Anticommutation bounds for Ising bonds with mixed axes in a field on a 10-site fragment of the face-centred cubic lattice

With Pauli matrices X, Y, Z on 10 sites, H is the sum of
XᵢXⱼ on i–j = 1–7, 1–8, 2–4, 2–9, 3–4, 3–5, 3–8, 4–9, 6–9, 7–8, 9–10
3ZᵢZⱼ on i–j = 1–3, 3–7, 4–6, 4–10, 5–8, 6–10
−2Zᵢ on every site
Bound its lowest eigenvalue E₀.

Bounds, including those on the stars' eigenvalues, are rounded outwards (lower ones down, upper ones up). Percentages come from the printed bounds.

The 27 terms alone give E₀ ≥ −11×1 − 6×3 − 10×2 = −49. If strings P anticommute in pairs, (Σ cP)² = Σ c². Split H into such groups, and add up their minima:
  X₁X₇ − 2Z₇ ≥ −√5
  X₁X₈ − 2Z₈ ≥ −√5
  X₂X₄ − 2Z₂ ≥ −√5
  X₂X₉ − 2Z₉ ≥ −√5
  X₃X₄ + 3Z₁Z₃ ≥ −√10
  X₃X₅ + 3Z₅Z₈ ≥ −√10
  X₃X₈ − 2Z₃ ≥ −√5
  X₄X₉ + 3Z₄Z₆ ≥ −√10
  X₆X₉ + 3Z₆Z₁₀ ≥ −√10
  X₇X₈ + 3Z₃Z₇ ≥ −√10
  X₉X₁₀ + 3Z₄Z₁₀ ≥ −√10
  the 5 terms left, one by one, ≥ −10
So E₀ ≥ −5×√5 − 6×√10 − 5×2 ≥ −40.155.

Halving some terms between two groups does better:
  X₁X₇ + 3Z₃Z₇ ≥ −√10
  0.5X₁X₈ + 1.5Z₁Z₃ ≥ −√2.5
  0.5X₁X₈ − 2Z₁ ≥ −√4.25
  X₂X₄ + 3Z₄Z₆ ≥ −√10
  0.5X₂X₉ − 2Z₂ ≥ −√4.25
  0.5X₂X₉ − 2Z₉ ≥ −√4.25
  0.5X₃X₄ + 1.5Z₁Z₃ ≥ −√2.5
  0.5X₃X₄ − 2Z₄ ≥ −√4.25
  0.5X₃X₅ − 2Z₃ ≥ −√4.25
  0.5X₃X₅ − 2Z₅ ≥ −√4.25
  X₃X₈ + 3Z₅Z₈ ≥ −√10
  X₄X₉ + 3Z₄Z₁₀ ≥ −√10
  0.5X₆X₉ + 1.5Z₆Z₁₀ ≥ −√2.5
  0.5X₆X₉ − 2Z₆ ≥ −√4.25
  0.5X₇X₈ − 2Z₇ ≥ −√4.25
  0.5X₇X₈ − 2Z₈ ≥ −√4.25
  0.5X₉X₁₀ + 1.5Z₆Z₁₀ ≥ −√2.5
  0.5X₉X₁₀ − 2Z₁₀ ≥ −√4.25
So E₀ ≥ −4×√10 − 4×√2.5 − 10×√4.25 ≥ −39.590.

Or split H into stars, each with the field on a site and half of each of its bonds. Their lowest eigenvalues are at least −3.641 for {1,7}, −2.237 for {2}, −5.221 for {3,4}, −3.536 for {5}, −5.025 for {6,10}, −3.808 for {8} and −2.829 for {9}, so E₀ ≥ −40.184.

From above, take a stabilizer state with Z₁ = Z₂ = Z₄ = Z₆ = Z₇ = Z₈ = Z₉ = +1 and Z₁Z₃ = Z₄Z₁₀ = Z₅Z₈ = −1. Then Z₃Z₇ = Z₁Z₃·Z₁·Z₇ = −1, Z₆Z₁₀ = Z₄Z₁₀·Z₄·Z₆ = −1, Z₄Z₆ = Z₄·Z₆ = +1 (frustrated), Z₃ = Z₁Z₃·Z₁ = −1 (frustrated), Z₅ = Z₅Z₈·Z₈ = −1 (frustrated) and Z₁₀ = Z₄Z₁₀·Z₄ = −1 (frustrated). The other 11 terms average 0, as each anticommutes with one of these (X₁X₇ with Z₁, X₁X₈ with Z₁, X₂X₄ with Z₂, X₂X₉ with Z₂, X₃X₄ with Z₄, X₃X₅ with Z₁Z₃, X₃X₈ with Z₈, X₄X₉ with Z₄, …). So E₀ ≤ −5×3 − 7×2 + 3×2 + 3 = −20.

Diagonalization certifies −21.38750 ≤ E₀ ≤ −21.38749. Relative to that upper bound, the groups are 85% off, the stars 88% and the stabilizer state 6.5%. A moment bound minimizes ⟨H⟩ requiring only ⟨O†O⟩ ≥ 0, for O in the span of 1 and:
  the 30 single Paulis (98 moments after symmetry): E₀ ≥ −26.048, 22% off
  the 27 terms, knowing only which anticommute (Lovász): E₀ ≥ −39.561, 85% off
  the terms, with their true products (193 moments): E₀ ≥ −22.218, 3.9% off
  + all strings on a site or bond (1437 moments, 2 s): E₀ ≥ −21.399, 0.054% off
  + products of touching terms (1728 moments, 3 s): E₀ ≥ −21.3907, 0.015% off
  + products of any two terms (4833 moments, 76 s): E₀ ≥ −21.38751, <0.001% off

Uncertified means of each type of term:
term | Lovász | last relaxation | a ground state
XX | −0.278 | −0.239 | −0.239
ZZ | −0.960 | −0.615 | −0.615
Z | 0.960 | 0.385 | 0.385